Two-electron density-matrix bounds for methyl isocyanate (CH₃NCO) with C1–N at 2.4 Å, (8e, 8o)

The model geometry is Cs, with these bond lengths in Å: C1–N 1.41; C2–N 1.19; C2–O 1.16; C1–H1, C1–H3 1.09; C1–H2 1.09. Angles: C2–N–C1 148°, O–C2–N 169°, H2–C1–N 108°, H1–C1–N 111°. Dihedrals: H1–C1–N–C2 −61°, O–C2–N–C1 180°, C2–N–C1–H2 180°. From there C1–N is set to 2.4 Å, the pieces moving rigidly. H is the Coulomb Hamiltonian of 8 electrons in the 8 natural orbitals of a ¹A′ CASSCF/cc-pVDZ solution, with 11 inner orbitals (9 a′, 2 a″) kept full. This finite model is defined by its integrals in double precision, and its lower bounds say nothing about the continuum.

Orbitals (Cs labels; main atomic weights):
1 (a′): σ(C1–H2); C1 2p 45%, H2 1s 41%
2 (a′): on N; N 2p 64%, N 2s 15%
3 (a″): π(C2–N); N 2p 71%, C2 2p 19%
4 (a′): σ(C1–N); N 2p 49%, C1 2p 27%
5 (a′): σ*(C1–N); C1 2p 55%, N 2p 24%
6 (a″): π*(C2–N, C2–O); C2 2p 50%, N 2p 27%, non-valence 12%
7 (a′): π*(C2–N, C2–O); C2 2p 42%, N 2p 22%, non-valence 17%
8 (a′): σ*(C1–H2); H2 1s 55%, C1 2p 29%

The determinant Φ with occupations |22220000⟩ lies at −206.6341 hartree. E is H's lowest singlet eigenvalue, in millihartree (mEh) from there, and −E will be called the correlation energy. How closely does each positivity condition bound E, and what does it forbid?

Energy bounds are rounded outwards (lower ones down, upper ones up). The gaps and percentages that follow come from the printed numbers, and are rounded down where marked ≥.

⟨H⟩ is linear in the one- and two-electron density matrices (the moments), so its minimum under conditions that every state obeys is a lower bound, here certified in interval arithmetic. The minimizing moments are called the optimum. With annihilators a, occupations n = a†a and their total N, ⟨B†B⟩ ≥ 0 for any linear combination B of monomials aa (D), a†a† (Q) or a†a (G). For aaa (T1) or a†aa (T2), the three-electron terms cancel in ⟨B†B + BB†⟩ ≥ 0. The moments are spin-invariant, and obey the sum rules ⟨X(N − 8)⟩ = ⟨XS_z⟩ = 0 for X = 1 or a†a. So the 8 electrons form 10 singlet and 18 triplet pairs, as do the 8 holes. The 616 distinct moments fill blocks of these sizes.
operators | A′ | A″
D, Q, spin 0 | 24 | 12
D, Q, spin 1 | 16 | 12
G, spin 0 | 40 | 24
G, spin 1 | 40 | 24
T1, spin 1/2 | 94 | 74
T1, spin 3/2 | 26 | 30
T2, spin 1/2 | 288 | 224
T2, spin 3/2 | 120 | 104

H couples Φ by V = 175 mEh to a function with occupations |22202000⟩ that lies Δ = 591 above it, so those two alone reach about Δ/2 − √(V² + Δ²/4) = −48. Full CI (924 ¹A′ functions) gives a state Ψ with the leading weights |22220000⟩ 0.889, |22202000⟩ 0.056, |21120110⟩ 0.011, |22020200⟩ 0.0095, |20220020⟩ 0.0073, |02220002⟩ 0.0071 and occupations 1.980, 1.962, 1.956, 1.869, 0.132, 0.045, 0.037, 0.019. Ψ proves E ≤ −138.176 and is numerically exact, so a lower bound's gap to that is its own slack. Among cheaper upper bounds, CISD (87 functions) gives −126.7, CISDT (299 functions) gives −128.0 and CISDTQ (625 functions) gives −137.76.

In the ladder, Pauli caps each spin orbital at one electron. An eigenvalue is the least value of a condition's mean square over B with coefficients of norm 1, and the last column has those below −10⁻⁵ of the next two conditions, at each optimum.
conditions | E ≥ | gap | gap over −E | seconds | eigenvalues
D | −5091 | 4952.824 | 3584% | 0.2 | Q −3.0, G −12
D+Pauli | −3752 | 3613.824 | 2615% | 0.2 | Q −1.0, G −5.9
DQ | −1189 | 1050.824 | 760% | 0.2 | G −2.7, T1 −0.50
DG | −159.0 | 20.824 | 15% | 0.3 | Q −0.072, T1 −0.069
DQG | −151.13 | 12.954 | 9.4% | 0.4 | T1 −0.011, T2 −0.016
DQG+T1 | −142.00 | 3.824 | 2.8% | 0.9 | T2 −0.0046
DQG+T2 | −138.829 | 0.653 | 0.47% | 6.6 | T1 −0.00002
DQG+T1+T2 | −138.824 | 0.648 | 0.47% | 7.3 | –

D alone lets orbital 1 [σ(C1–H2)] hold 3.97 electrons, and Pauli closes 27% of the D gap.

The D+Pauli optimum violates Q, for example on orbital 1 [σ(C1–H2)]. For B = a†₁↑a†₁↓, B†B = (1−n₁↑)(1−n₁↓) = 1 − n₁↑ − n₁↓ + n₁↑n₁↓ has the mean 0.009 in Ψ, but −0.991 in that optimum. In all, Q closes 71% of the D+Pauli gap. Imposing this inequality alone gives E ≥ −3037, or 28% of the gain from Q.

The DQ optimum violates G, for example on orbitals 3 [π(C2–N)], 6 [π*(C2–N, C2–O)] and 8 [σ*(C1–H2)]. Take B₁ = a†₆↑a₈↓ and B₂ = a†₃↑a₈↓.
rounded mean of | Ψ | DQ
B₁†B₁ = (1−n₆↑)n₈↓ = n₈↓ − n₆↑n₈↓ | 0.009 | 0.221
B₂†B₂ = (1−n₃↑)n₈↓ = n₈↓ − n₃↑n₈↓ | 0.000 | −0.013
B₁†B₂ = −n₈↓a†₃↑a₆↑ | 0.000 | 0.374
The last column's −0.013 for B₂ is already impossible, and the cross term makes it worse. For B = B₁ − B₂, ⟨B†B⟩ = 0.221 − 0.013 − 2×0.374 = −0.540, against 0.009 in Ψ. In all, G closes 99% of the DQ gap. Imposing this 2×2 block alone gives E ≥ −1187, or 0.2% of the gain from G. All of G on these 3 orbitals gives E ≥ −1181, or 0.8% of that gain.

The DG optimum violates Q, for example on orbitals 2 [on N], 4 [σ(C1–N)] and 5 [σ*(C1–N)]. Take B₁ = a†₅↑a†₅↓, B₂ = a†₄↑a†₄↓ and B₃ = a†₂↑a†₂↓.
rounded mean of | Ψ | DG
B₁†B₁ = (1−n₅↑)(1−n₅↓) = 1 − n₅↑ − n₅↓ + n₅↑n₅↓ | 0.928 | 0.905
B₂†B₂ = (1−n₄↑)(1−n₄↓) = 1 − n₄↑ − n₄↓ + n₄↑n₄↓ | 0.059 | 0.062
B₃†B₃ = (1−n₂↑)(1−n₂↓) = 1 − n₂↑ − n₂↓ + n₂↑n₂↓ | 0.010 | 0.010
B₁†B₂ = a₅↓a₅↑a†₄↑a†₄↓ = a†₄↑a†₄↓a₅↓a₅↑ | −0.233 | −0.254
B₁†B₃ = a₅↓a₅↑a†₂↑a†₂↓ = a†₂↑a†₂↓a₅↓a₅↑ | −0.010 | −0.047
B₂†B₃ = a₄↓a₄↑a†₂↑a†₂↓ = a†₂↑a†₂↓a₄↓a₄↑ | 0.004 | −0.022
For B = B₁ + 3B₂ + 2B₃, the last column gives ⟨B†B⟩ = 0.905 + 9×0.062 + 4×0.010 − 6×0.254 − 4×0.047 − 12×0.022 = −0.473, against 0.109 in Ψ. In all, Q closes 38% of the DG gap. Imposing this 3×3 block alone gives E ≥ −157.91, or 14% of the gain from Q. All of Q on these 3 orbitals gives E ≥ −156.54, or 31% of that gain.

The DQG optimum violates T1, for example on orbitals 1 [σ(C1–H2)], 5 [σ*(C1–N)] and 8 [σ*(C1–H2)]. For B = a₈↑a₅↑a₁↑ (braces are anticommutators), {B†, B} = n₁↑n₅↑n₈↑ + (1−n₁↑)(1−n₅↑)(1−n₈↑) = 1 − n₁↑ − n₅↑ − n₈↑ + n₁↑n₅↑ + n₁↑n₈↑ + n₅↑n₈↑ has the rounded mean 0.000 in Ψ, but −0.007 in that optimum. In all, T1 closes 70% of the DQG gap. Imposing this inequality alone gives E ≥ −149.35, or 19% of the gain from T1. All of T1 on these 3 orbitals gives E ≥ −149.19, or 21% of that gain.

The DQG optimum violates T2, for example on orbitals 1 [σ(C1–H2)], 4 [σ(C1–N)] and 8 [σ*(C1–H2)]. For B = a†₄↓a₈↑a₁↑, {B†, B} = n₁↑(1−n₄↓)n₈↑ + (1−n₁↑)n₄↓(1−n₈↑) = n₄↓ − n₁↑n₄↓ + n₁↑n₈↑ − n₄↓n₈↑ has the mean 0.001 in Ψ, but −0.005 in that optimum. In all, T2 closes 95% of the DQG gap. Imposing this inequality alone gives E ≥ −150.27, or 7.0% of the gain from T2. All of T2 on these 3 orbitals gives E ≥ −149.65, or 12% of that gain.

The DQG+T1 optimum violates T2, for example on orbitals 3 [π(C2–N)], 5 [σ*(C1–N)] and 6, 7 [π*(C2–N, C2–O)]. Take B₁ = a†₇↓a₇↑a₃↑, B₂ = a†₅↓a₅↑a₃↑ and B₃ = a†₆↓a₆↑a₃↑.
rounded mean of | Ψ | DQG+T1
{B₁†, B₁} = n₃↑n₇↑(1−n₇↓) + (1−n₃↑)(1−n₇↑)n₇↓ = n₇↓ + n₃↑n₇↑ − n₃↑n₇↓ − n₇↑n₇↓ | 0.01061 | 0.01131
{B₂†, B₂} = n₃↑n₅↑(1−n₅↓) + (1−n₃↑)(1−n₅↑)n₅↓ | 0.00700 | 0.00758
{B₃†, B₃} = n₃↑n₆↑(1−n₆↓) + (1−n₃↑)(1−n₆↑)n₆↓ | 0.00265 | 0.00222
{B₁†, B₂} = [n₃↑ + (1−n₃↑)]a†₅↓a†₇↑a₇↓a₅↑ = a†₅↓a†₇↑a₇↓a₅↑ | −0.00116 | −0.00170
{B₁†, B₃} = [n₃↑ + (1−n₃↑)]a†₆↓a†₇↑a₇↓a₆↑ = a†₆↓a†₇↑a₇↓a₆↑ | −0.00227 | −0.00234
{B₂†, B₃} = [n₃↑ + (1−n₃↑)]a†₅↑a†₆↓a₆↑a₅↓ = a†₅↑a†₆↓a₆↑a₅↓ | −0.00287 | −0.00346
For B = B₁ + 2B₂ + 4B₃, the last column gives ⟨B†B + BB†⟩ = 0.01131 + 4×0.00758 + 16×0.00222 − 4×0.00170 − 8×0.00234 − 16×0.00346 = −0.00373, against 0.01229 in Ψ. In all, T2 closes 83% of the DQG+T1 gap. Imposing this 3×3 block alone gains next to nothing. All of T2 on these 4 orbitals gains next to nothing.

The optima's moments, here and above, are uncertified. In this selection, n with no arrow counts both spins, and S is an orbital's spin.
rounded mean of | Ψ | DQG+T1+T2 | DQG+T1 | DQG | DQ
n₁ | 1.980 | 1.980 | 1.979 | 1.976 | 1.002
n₂ | 1.962 | 1.961 | 1.958 | 1.953 | 1.343
n₃ | 1.956 | 1.955 | 1.950 | 1.940 | 1.406
n₄ | 1.869 | 1.868 | 1.869 | 1.856 | 1.070
n₅ | 0.132 | 0.133 | 0.138 | 0.159 | 0.992
n₆ | 0.045 | 0.046 | 0.047 | 0.051 | 0.594
n₇ | 0.037 | 0.038 | 0.040 | 0.044 | 0.595
n₈ | 0.019 | 0.019 | 0.020 | 0.021 | 0.999
a†₅↑a†₅↓a₄↓a₄↑ | −0.233 | −0.233 | −0.233 | −0.244 | −0.013
a†₆↑a†₆↓a₃↓a₃↑ | −0.103 | −0.104 | −0.106 | −0.108 | −0.175
a†₇↑a†₇↓a₂↓a₂↑ | −0.090 | −0.091 | −0.096 | −0.103 | −0.150
S₃·S₆ | −0.012 | −0.012 | −0.012 | −0.012 | 0.000
S₂·S₇ | −0.010 | −0.010 | −0.011 | −0.011 | 0.007

So −138.824 ≤ E ≤ −138.176. CISD provably holds at least 126.7/151.13 ≥ 83.8% of the correlation energy by DQG, and 126.7/138.824 ≥ 91.2% by DQG+T1+T2.